N-representability conditions along a potential curve: starting from 6 electrons in 5 orbitals of methylglyoxal with its C1–C2 bond stretched to 1.75 Å

We compare three geometries.
A. Methylglyoxal (C₃H₄O₂, SMILES CC(=O)C=O, with its heavy atoms numbered from the left), with its C1–C2 bond stretched from 1.49 to 1.75 Å. Bond lengths in Å: C2–O3 1.20.
B. Methylglyoxal, with its C1–C2 bond stretched from 1.49 to 2.50 Å. Bond lengths in Å: C2–O3 1.20.
C. Methylglyoxal, with its C1–C2 bond stretched from 1.49 to 3.65 Å. Bond lengths in Å: C2–O3 1.20.

We keep 6 electrons in 5 localized RHF/6-31G* orbitals, and freeze the other 32. Filled in the mean field: 1 = π(C2–O3), 2 = p(O3), 3 = σ(C1–C2). Empty: 4 = σ*(C1–C2), 5 = π*(C2–O3).

H = Σ h_pq E_pq + ½ Σ (pq|rs)(E_pq E_rs − δ_qr E_ps), where E_pq = a_p†a_q + b_p†b_q, and a and b annihilate up and down electrons. Our bounds are for this finite model, defined by these rounded integrals, with h_pq = h_qp, (pq|rs) = (qp|rs) = (rs|pq) and all others zero. Repulsion integrals under 8 were replaced by their mean field. All energies are in millihartree. H leaves out the nuclear repulsion and the frozen electrons' energy, which change with the geometry, so only the gaps can be compared between geometries. Each integral is given at A/B/C.
h11 = −2938/−2887/−2885, h22 = −3008/−2917/−2833, h33 = −2550/−2120/−2095, h44 = −1886/−1800/−1617, h55 = −2477/−2385/−2368, h12 = −1/−1/−1, h13 = 2/2/3, h15 = 227/242/223, h23 = −139/−200/−249, h24 = −107/−215/−344, h34 = 306/383/420, h45 = −1/−1/0
(11|11) = 584/594/604, (11|22) = 582/578/567, (11|33) = 337/307/310, (11|44) = 345/308/272, (11|55) = 528/526/521, (22|22) = 746/711/666, (22|33) = 295/276/274, (22|44) = 315/302/281, (22|55) = 493/481/462, (33|33) = 634/492/462, (33|44) = 578/447/354, (33|55) = 422/386/407, (44|44) = 577/465/385, (44|55) = 420/359/305, (55|55) = 565/564/565
(12|12) = 26/27/26, (13|13) = 10/11/14, (14|14) = 8/0/0, (15|15) = 155/152/147, (23|23) = 0/11/15, (24|24) = 25/47/66, (25|25) = 14/13/12, (34|34) = 153/145/128, (35|35) = 29/34/48, (45|45) = 23/18/15
(11|15) = −91/−97/−102, (11|23) = 21/37/48, (11|24) = 43/74/106, (11|34) = −81/−90/−88, (22|15) = −155/−146/−137, (22|23) = 22/36/47, (22|24) = 82/117/141, (22|34) = −60/−65/−57, (33|15) = 87/75/82, (33|23) = −8/0/22, (33|24) = −42/−42/−23, (33|34) = −31/−64/−111, (44|15) = 72/43/21, (44|24) = −39/−39/−32, (44|34) = −9/0/0, (55|15) = 0/11/17, (55|23) = 19/37/48, (55|24) = 17/35/58, (55|34) = −115/−130/−132
(12|25) = −17/−15/−14, (12|45) = 0/−8/−8, (13|14) = −8/0/0, (13|35) = 16/18/25, (13|45) = −14/−12/−12, (14|35) = −13/−11/−10, (14|45) = 11/0/0, (15|24) = −46/−58/−62, (15|34) = −34/−37/−37, (23|24) = 0/9/18, (23|34) = −22/−34/−36, (24|34) = −9/−16/−26, (35|45) = −24/−23/−22

We want one set of conditions that bounds the energy E of the lowest singlet well at all three geometries. Which are needed where? The variational 2-RDM (two-electron reduced density matrix) lower bound, or bootstrap, is a semidefinite program. Its unknowns are the one- and two-body moments (expectation values), and it minimizes ⟨H⟩ under conditions that the true state meets. The moments that it finds, the minimizer, need not be those of any state. They can be taken real, and averaged over spin rotations. We start with the sum rules ⟨N⟩ = 6, ⟨E_pq N⟩ = 6⟨E_pq⟩ and ⟨S²⟩ = 0, and with ⟨O†O⟩ ≥ 0 for every O that removes two electrons (the P condition), adds two (Q) or moves one (G). At each step we try further conditions, going on to larger ones, up to a limit, if none gains much. We shortlist them by their results, and from that list keep the cheapest that lowers the largest gap at least two thirds as much as the best.

For orbital 1, say, α1 = a1†a1, β1 = b1†b1, α1′ = 1 − α1, n1 = E11, m1 = 2 − n1, S1 is its spin, and z1, s1 and d1 project on zero, single and double occupation. Numbers are computed in floating point unless they are called proved. Proved bounds are rounded outwards. Unproved energies and gains can be off by 1 in their last digit, as we round them so that they add up. Working uses the printed numbers, an expectation value given without working uses the unrounded moments, and a 0 may be a small number rounded.

The upper bounds come from trial states. Their main configurations are given as the number of electrons in each orbital, with their weights rounded down.
At A, the lowest singlet eigenvector is at −10297.341, with 22200 95.0%, 02202 2.7%, 22020 1.2%, 11211 0.38%, 12111 0.21%, 12201 0.13%.
At B, the lowest singlet eigenvector is at −9582.590, with 22200 90.0%, 22020 4.1%, 02202 2.3%, 11211 1.0%, 21120 0.61%, 12111 0.55%.
At C, the lowest singlet eigenvector is at −9481.476, with 22200 88.2%, 22020 3.7%, 02202 1.9%, 11211 1.4%, 21120 1.3%, 12111 0.81%.

Step 1. P, Q and G leave gaps of 2.315, 4.533 and 6.333.

We look at A. We show a few of the moments, rounded, in units of 10⁻⁴. We mostly pick ones that differ a lot from the trial state's, or that a test below depends on.
moment | meaning | trial state | minimizer
z3 | σ(C1–C2) empty | 130 | 147
m1m3 | holes in π(C2–O3) times holes in σ(C1–C2) | 41 | 148
m3n5 | holes in σ(C1–C2) times electrons in π*(C2–O3) | 55 | 191
n4n5 | electrons in σ*(C1–C2) times electrons in π*(C2–O3) | 87 | 220
S3·S5 | spin correlation of σ(C1–C2) and π*(C2–O3) | 2 | 16
E43² | a pair from σ(C1–C2) to σ*(C1–C2) | −2226 | −2316
E51² | a pair from π(C2–O3) to π*(C2–O3) | −3285 | −3368
Against the trial state, the minimizer changes the terms of H that move no electrons by +2.94. Among the others, it saves most on moving a pair from σ(C1–C2) to σ*(C1–C2) (−1.37), then a pair from π(C2–O3) to π*(C2–O3) (−1.29), then two electrons from π(C2–O3) and σ(C1–C2) to σ*(C1–C2) and π*(C2–O3) (−1.26).
With K = n4 + n5 electrons excited, ⟨K(K − 1)⟩/⟨K⟩ would be 1 for double excitations alone. It is 1.03 in the trial state and 1.30 in the minimizer, whose excitations come in larger bunches.

To find the numbered tests, we scan thousands of simple inequalities at the minimizer, and pick a few that it breaks, favouring short ones with a large estimated gain.

(1) W = S1·S3 − S3·S5 vanishes unless σ(C1–C2) has an unpaired electron. If only orbital 1 has one too, W ≥ −¾, and if only 5 has, W ≥ −¼. If both have, W is 0 in the quartet and ±½√3 in the doublets. So, rounding down, W ≥ −⅞ s3.
⟨⅞ s3 + S1·S3 − S3·S5⟩ = ⅞(21) + (−24) − 16 ≈ −21.6, which is impossible. The trial state gives 6.8. Mixing in 21.6/28.4 ≈ 76% of the trial state would repair it, so alone it can close at most that much of the gap.

We look at B.
moment | meaning | trial state | minimizer
z3 | σ(C1–C2) empty | 447 | 501
m3n5 | holes in σ(C1–C2) times electrons in π*(C2–O3) | 175 | 519
n4n5 | electrons in σ*(C1–C2) times electrons in π*(C2–O3) | 271 | 606
S3·S5 | spin correlation of σ(C1–C2) and π*(C2–O3) | 5 | 56
E51² | a pair from π(C2–O3) to π*(C2–O3) | −3094 | −3284
Against the trial state, the minimizer changes the terms of H that move no electrons by +5.79. Among the others, it saves most on moving a pair from π(C2–O3) to π*(C2–O3) (−2.88), then a pair from σ(C1–C2) to π*(C2–O3) (−1.88), then a pair from σ(C1–C2) to σ*(C1–C2) (−1.84).
⟨K(K − 1)⟩/⟨K⟩ is 1.40, against 1.07 in the trial state.

(2) The spin of π*(C2–O3) can couple to σ(C1–C2) only while that holds one electron, and S3·S5 is −¾ in a singlet and ¼ in a triplet. So S3·S5 ≤ ¼ s3.
⟨¼ s3 − S3·S5⟩ = ¼(106) − 56 = −29.5, which is impossible. The trial state gives 31.

We look at C.
moment | meaning | trial state | minimizer
m1n5 | holes in π(C2–O3) times electrons in π*(C2–O3) | 1183 | 1480
m3n5 | holes in σ(C1–C2) times electrons in π*(C2–O3) | 279 | 785
n4n5 | electrons in σ*(C1–C2) times electrons in π*(C2–O3) | 377 | 909
E51² | a pair from π(C2–O3) to π*(C2–O3) | −2815 | −3024
E53² | a pair from σ(C1–C2) to π*(C2–O3) | −830 | −1506
Against the trial state, the minimizer changes the terms of H that move no electrons by +7.61. Among the others, it saves most on moving a pair from σ(C1–C2) to π*(C2–O3) (−3.24), then a pair from π(C2–O3) to π*(C2–O3) (−3.07), then two electrons from π(C2–O3) and p(O3) to σ*(C1–C2) and π*(C2–O3) (−2.20).
⟨K(K − 1)⟩/⟨K⟩ is 1.48, against 1.07 in the trial state.

Erdahl's T1 condition is ⟨O†O + OO†⟩ ≥ 0 for any sum O of products of three annihilators. The three-body terms cancel.
(3) This tests the amplitude for moving two electrons from π(C2–O3) and σ*(C1–C2) to σ(C1–C2) and π*(C2–O3) with the T1 operators u = a1b3a5, v = a1b1a4 and w = b1a3a5, writing (u,v) for ⟨u†v + vu†⟩.
(u,u) = ⟨α1β3α5 + α1′β3′α5′⟩ = ⟨α5 + α1′β3′ − α1′α5 − β3′α5⟩ = 476 + 160 − 418 − 225 = −7, which is already impossible
(v,v) = ⟨α1β1α4 + α1′β1′α4′⟩ = ⟨α4 + α1′β1′ − α1′α4 − β1′α4⟩ = 841 + 266 − 159 − 157 = 791
(w,w) = ⟨β1α3α5 + β1′α3′α5′⟩ = ⟨α5 + β1′α3′ − β1′α5 − α3′α5⟩ = 476 + 160 − 322 − 168 = 146
(u,v) = ⟨a5†b3†b1a4⟩ = 190
(u,w) = ⟨−a1†b3†b1a3⟩ = −49
(v,w) = ⟨−a3†a5†a4a1⟩ = −145
For O = 6u − v + w, (O,O) = 36(−7) + 791 + 146 − 12(190) + 12(−49) − 2(−145) = −1893, which is impossible. The trial state gives 228.

(4) X = α1′ + β4 − α5 takes integer values, so X(X − 1) ≥ 0.
⟨½X(X − 1)⟩ = ⟨α5 + α1′β4 − α1′α5 − β4α5⟩ = 476 + 157 − 418 − 244 = −29, which is impossible. The trial state gives 21.8. So alone it can close at most 29/50.8 ≈ 57% of the gap.

T2 is like T1, but for products of a creator followed by two annihilators. Braces limit O to some orbitals. Three sets in braces give the orbitals for each of O's three factors. Doublet or quartet limits O to that spin. We can ask that a few orbitals have a positive reduced density matrix, with only the electron numbers and spins that the other orbitals can complete. Its higher moments are new unknowns, shared with any other condition on those orbitals.
A condition's cost is its number of Lagrange multipliers: one for an equation or inequality, and r(r + 1)/2 for each spin block with r rows, which makes 1000 for P, Q and G. Its gain is the rise in the bound when we add it and solve again.
To search for good orbitals for a type of condition, we estimate the gains of many choices at one geometry, solve with up to three of the most promising, and list the best at that geometry. Other candidates may just take the orbitals of a numbered test. In all we solve with 19 conditions, and list 11.
condition | cost | gain at A | gain at B | gain at C | largest gap
(1) alone | 1 | 0.125 | 0.029 | 0.000 | 6.333
(3) alone | 1 | 0.161 | 0.431 | 0.946 | 5.387
(4) alone | 1 | 0.014 | 0.125 | 0.227 | 6.106
quartet T2 on {1,2} | 3 | 0.000 | 0.000 | 0.000 | 6.333
quartet T1 on {1,2,3,4} | 10 | 0.000 | 0.000 | 0.000 | 6.333
T1 on {3}{4}{1,5} | 13 | 0.075 | 0.360 | 0.562 | 5.771
density matrix of {3,5} | 15 | 0.079 | 0.117 | 0.168 | 6.165
T1 on {1}{1,3}{4,5} | 24 | 0.296 | 0.641 | 1.141 | 5.192
(4) for every choice of orbitals | 30 | 0.014 | 0.125 | 0.227 | 6.106
T2 on {2,3,4}†{1}{1,5} | 51 | 0.492 | 1.130 | 1.069 | 5.264
quartet T1 | 55 | 0.000 | 0.000 | 0.000 | 6.333
We keep (3) alone, and the gaps become 2.154, 4.102 and 5.387.

Step 2. The largest gap is at C.
moment | meaning | trial state | minimizer
z1 | π(C2–O3) empty | 228 | 247
m1n5 | holes in π(C2–O3) times electrons in π*(C2–O3) | 1183 | 1456
m3n5 | holes in σ(C1–C2) times electrons in π*(C2–O3) | 279 | 709
n4n5 | electrons in σ*(C1–C2) times electrons in π*(C2–O3) | 377 | 835
E53² | a pair from σ(C1–C2) to π*(C2–O3) | −830 | −1477
⟨K(K − 1)⟩/⟨K⟩ is 1.40, against 1.07 in the trial state.

(5) This tests the amplitude for moving a pair from σ(C1–C2) to π*(C2–O3) with the T1 operators u = a1a5b5, v = a3a4b5 and w = a1a3b3.
(u,u) = ⟨α1α5β5 + α1′α5′β5′⟩ = ⟨α1′ − α1′α5 − α1′β5 + α5β5⟩ = 408 − 408 − 320 + 352 = 32
(v,v) = ⟨α3α4β5 + α3′α4′β5′⟩ = ⟨α3′ − α3′α4 − α3′β5 + α4β5⟩ = 632 − 615 − 194 + 227 = 50
(w,w) = ⟨α1α3β3 + α1′α3′β3′⟩ = ⟨1 − α1′ − α3′ − β3′ + α1′α3′ + α1′β3′ + α3′β3′⟩ = 10000 − 408 − 632 − 632 + 98 + 169 + 502 = 9097
(u,v) = ⟨a1†a5†a4a3⟩ = 2
(u,w) = ⟨a5†b5†b3a3⟩ = −738
(v,w) = ⟨−a4†b5†b3a1⟩ = −610
For O = 9u + 7v + w, (O,O) = 81(32) + 49(50) + 9097 + 126(2) + 18(−738) + 14(−610) = −7433, which is impossible. The trial state gives 3524. So alone it can close at most 7433/10957 ≈ 68% of the gap.

(6) X = n5 − m1, the electrons in π(C2–O3) and π*(C2–O3) less 2, takes integer values, so X² ≥ X.
⟨X⟩ = ⟨n5 − m1⟩ = 977 − 817 = 160
⟨X²⟩ = ⟨m1 + n5 + 2 z1 + 2 d5 − 2 m1n5⟩ = 817 + 977 + 2(247) + 2(352) − 2(1456) = 80
⟨½X(X − 1)⟩ = ½(80) − ½(160) = −40, which is impossible. The trial state gives 24.3.

We solve with 21 conditions, and list 11.
condition | cost | gain at A | gain at B | gain at C | largest gap
(5) alone | 1 | 0.000 | 0.334 | 0.706 | 4.681
(5) with any coefficients | 6 | 0.131 | 0.424 | 0.706 | 4.681
(6) for every choice of orbitals | 10 | 0.062 | 0.266 | 0.129 | 5.258
T2 on {1,5}†{3}{4} | 13 | 0.015 | 0.145 | 0.062 | 5.325
density matrix of {1,2} | 15 | 0.000 | 0.000 | 0.000 | 5.387
density matrix of {1,5} | 15 | 0.062 | 0.266 | 0.129 | 5.258
T1 on {2,3,4} | 37 | 0.345 | 0.535 | 0.536 | 4.851
T1 on {1,5}{1,5}{3,4} | 39 | 0.241 | 0.547 | 0.546 | 4.841
T1 on {5}{1,3,4}{1,3,4} | 51 | 0.079 | 0.421 | 0.584 | 4.803
density matrix of {1,3,5} | 91 | 0.275 | 1.052 | 1.271 | 4.116
T2 on {3,4,5}†{1}{1,3,5} | 141 | 0.482 | 1.029 | 0.969 | 4.418
We keep the density matrix of {1,3,5}, and the gaps become 1.879, 3.050 and 4.116.

Step 3. The largest gap is at C.
moment | meaning | trial state | minimizer
m3n5 | holes in σ(C1–C2) times electrons in π*(C2–O3) | 279 | 580
n4n5 | electrons in σ*(C1–C2) times electrons in π*(C2–O3) | 377 | 722
E43 | an electron from σ(C1–C2) to σ*(C1–C2) | 749 | 701
E53² | a pair from σ(C1–C2) to π*(C2–O3) | −830 | −1343
E32n5 | an electron from p(O3) to σ(C1–C2), times electrons in π*(C2–O3) | −90 | 8
⟨K(K − 1)⟩/⟨K⟩ is 1.33, against 1.07 in the trial state.

(7) This tests the amplitude for moving two electrons from π(C2–O3) and σ*(C1–C2) to σ(C1–C2) and π*(C2–O3) with the T1 operators u = a1b3a5, v = a1b2a5 and w = a1b1a4.
(u,u) = ⟨α1β3α5 + α1′β3′α5′⟩ = ⟨α5 + α1′β3′ − α1′α5 − β3′α5⟩ = 457 + 109 − 379 − 154 = 33
(v,v) = ⟨α1β2α5 + α1′β2′α5′⟩ = ⟨α5 + α1′β2′ − α1′α5 − β2′α5⟩ = 457 + 46 − 379 − 106 = 18
(w,w) = ⟨α1β1α4 + α1′β1′α4′⟩ = ⟨α4 + α1′β1′ − α1′α4 − β1′α4⟩ = 816 + 240 − 128 − 130 = 798
(u,v) = ⟨−b3†b2α1′ + b3†b2α5⟩ = −(−38) + (−12) = 26
(u,w) = ⟨a5†b3†b1a4⟩ = 167
(v,w) = ⟨a5†b2†b1a4⟩ = −49
For O = 4u − 3v − w, (O,O) = 16(33) + 9(18) + 798 − 24(26) − 8(167) + 6(−49) = −766, which is impossible. The trial state gives 437. So alone it can close at most 766/1203 ≈ 64% of the gap.

T2′ extends T2 by letting each of its two squares add its own single annihilators, on any of the same orbitals, to O.
We solve with 27 conditions, and list 12.
condition | cost | gain at A | gain at B | gain at C | largest gap
(7) alone | 1 | 0.072 | 0.202 | 0.214 | 3.902
(7) with any coefficients | 6 | 0.138 | 0.270 | 0.253 | 3.863
quartet T1 on {1,2,3,4} | 10 | 0.000 | 0.000 | 0.000 | 4.116
quartet T1 | 55 | 0.000 | 0.000 | 0.000 | 4.116
T1 on {1,5}{1,5}{3,4,5} | 58 | 0.325 | 0.606 | 0.749 | 3.367
density matrix of {2,3,4} | 91 | 0.437 | 0.677 | 1.073 | 3.043
T2′ on {3,4}†{1,5}{1,5} | 139 | 0.375 | 0.335 | 0.180 | 3.936
T2 on {3,4,5}†{1}{1,3,5} | 141 | 0.377 | 0.435 | 0.319 | 3.797
T1 on {1,3,4,5} | 220 | 0.731 | 0.965 | 1.090 | 3.026
T2′ on {1,5}†{1,5}{3,4} | 336 | 0.767 | 0.889 | 0.845 | 3.271
T1 on {1,5}{3,4}{1,2,3,4,5} | 336 | 1.155 | 1.384 | 1.492 | 2.624
T2 on {3,4,5}†{1,5}{1,3,5} | 345 | 0.621 | 0.769 | 0.665 | 3.451
We keep the density matrix of {2,3,4}, and the gaps become 1.442, 2.373 and 3.043.

Step 4. The largest gap is at C.
moment | meaning | trial state | minimizer
m1n5 | holes in π(C2–O3) times electrons in π*(C2–O3) | 1183 | 1292
m3n5 | holes in σ(C1–C2) times electrons in π*(C2–O3) | 279 | 467
n4n5 | electrons in σ*(C1–C2) times electrons in π*(C2–O3) | 377 | 572
E43 | an electron from σ(C1–C2) to σ*(C1–C2) | 749 | 714
E51E42 | electrons from π(C2–O3) to π*(C2–O3) and from p(O3) to σ*(C1–C2) | 2150 | 2323

(8) This tests the amplitude for moving two electrons from π(C2–O3) and σ*(C1–C2) to σ(C1–C2) and π*(C2–O3) with the T1 operators u = a1b3a5, v = a1b1a4 and w = a1a3b5.
(u,u) = ⟨α1β3α5 + α1′β3′α5′⟩ = ⟨α5 + α1′β3′ − α1′α5 − β3′α5⟩ = 438 + 108 − 379 − 128 = 39
(v,v) = ⟨α1β1α4 + α1′β1′α4′⟩ = ⟨α4 + α1′β1′ − α1′α4 − β1′α4⟩ = 820 + 240 − 125 − 127 = 808
(w,w) = ⟨α1α3β5 + α1′α3′β5′⟩ = ⟨β5 + α1′α3′ − α1′β5 − α3′β5⟩ = 438 + 63 − 267 − 128 = 106
(u,v) = ⟨a5†b3†b1a4⟩ = 175
(u,w) = ⟨−a3†b5†b3a5⟩ = 23
(v,w) = ⟨−a3†b5†b1a4⟩ = −45
For O = 5u − v − w, (O,O) = 25(39) + 808 + 106 − 10(175) − 10(23) + 2(−45) = −181, which is impossible. The trial state gives 216. So alone it can close at most 181/397 ≈ 46% of the gap.

We solve with 12 conditions, and list 6.
condition | cost | gain at A | gain at B | gain at C | largest gap
(8) alone | 1 | 0.094 | 0.186 | 0.195 | 2.848
(8) with any coefficients | 6 | 0.139 | 0.194 | 0.204 | 2.839
quartet T1 | 55 | 0.000 | 0.000 | 0.000 | 3.043
density matrix of {3,4,5} | 91 | 0.429 | 0.396 | 0.559 | 2.484
T2 on {1,5}†{1,5}{3,4} | 172 | 0.808 | 1.013 | 0.941 | 2.102
quartet T2 on {1,3,4,5} | 300 | 0.880 | 1.027 | 1.022 | 2.021
We keep T2 on {1,5}†{1,5}{3,4}, and the gaps become 0.634, 1.360 and 2.102.

Step 5. The largest gap is at C.
moment | meaning | trial state | minimizer
n5 | electrons in π*(C2–O3) | 774 | 848
m3n5 | holes in σ(C1–C2) times electrons in π*(C2–O3) | 279 | 391
n4n5 | electrons in σ*(C1–C2) times electrons in π*(C2–O3) | 377 | 483
E51² | a pair from π(C2–O3) to π*(C2–O3) | −2815 | −2904
E51E42 | electrons from π(C2–O3) to π*(C2–O3) and from p(O3) to σ*(C1–C2) | 2150 | 2277

We solve with 14 conditions, and list 7.
condition | cost | gain at A | gain at B | gain at C | largest gap
quartet T2 on {1,2,3} | 45 | 0.000 | 0.000 | 0.000 | 2.102
quartet T1 | 55 | 0.000 | 0.000 | 0.000 | 2.102
quartet T2 on {1,3,4,5} | 300 | 0.083 | 0.097 | 0.145 | 1.957
T1 on {1,3,4}{1,3,4}{2,4,5} | 328 | 0.072 | 0.194 | 0.305 | 1.797
T1 on {1,3,5}{2,3,4}{2,3,4} | 328 | 0.154 | 0.287 | 0.474 | 1.628
T2 on {2,3,4}†{1,5}{2,3,4} | 837 | 0.160 | 0.276 | 0.457 | 1.645
all of T1 | 875 | 0.340 | 0.650 | 1.089 | 1.013
We keep all of T1, and the gaps become 0.294, 0.710 and 1.013.

Step 6. The largest gap is at C.
moment | meaning | trial state | minimizer
d5 | π*(C2–O3) doubly occupied | 252 | 269
m2 | holes in p(O3) | 451 | 469
n5 | electrons in π*(C2–O3) | 774 | 808
E51² | a pair from π(C2–O3) to π*(C2–O3) | −2815 | −2908
E51E42 | electrons from π(C2–O3) to π*(C2–O3) and from p(O3) to σ*(C1–C2) | 2150 | 2234

We solve with 7 conditions, and list 4.
condition | cost | gain at A | gain at B | gain at C | largest gap
quartet T2 on {1,3,4,5} | 300 | 0.008 | 0.004 | 0.018 | 0.995
density matrix of {1,2,4,5} | 475 | 0.187 | 0.397 | 0.604 | 0.409
T2′ on {1,2,5}†{1,5}{3,4} | 673 | 0.000 | 0.001 | 0.006 | 1.007
T2 on {1,2,3,4,5}†{1,3}{1,5} | 750 | 0.004 | 0.002 | 0.004 | 1.009
We keep the density matrix of {1,2,4,5}, and the gaps become 0.107, 0.313 and 0.409.

The non-parallelity error, the largest gap less the smallest, has gone from 4.018 to 0.302. For comparison, P, Q and G would leave 0.358, 0.848 and 1.157 with all of T1 at a cost of 875, or 0.015, 0.061 and 0.130 with all of T2′ at a cost of 10455.

For the conditions that we kept, the Lagrange multipliers write H as a constant plus terms with nonnegative expectation values (a sum-of-squares certificate, too long to print). Rounding them and the trial states, checking in exact arithmetic and rounding the result outwards proves −10297.448 ≤ E(A) ≤ −10297.340, −9582.903 ≤ E(B) ≤ −9582.589 and −9481.886 ≤ E(C) ≤ −9481.476.
Evaluating the certificate in the trial state shows where the remaining gap at C is, rounded so as to add up: 0.076 in Q, 0.196 in G, 0.013 in the density matrix of {2,3,4}, 0.086 in all of T1 and 0.038 in the density matrix of {1,2,4,5}. The other conditions have under 0.001 each.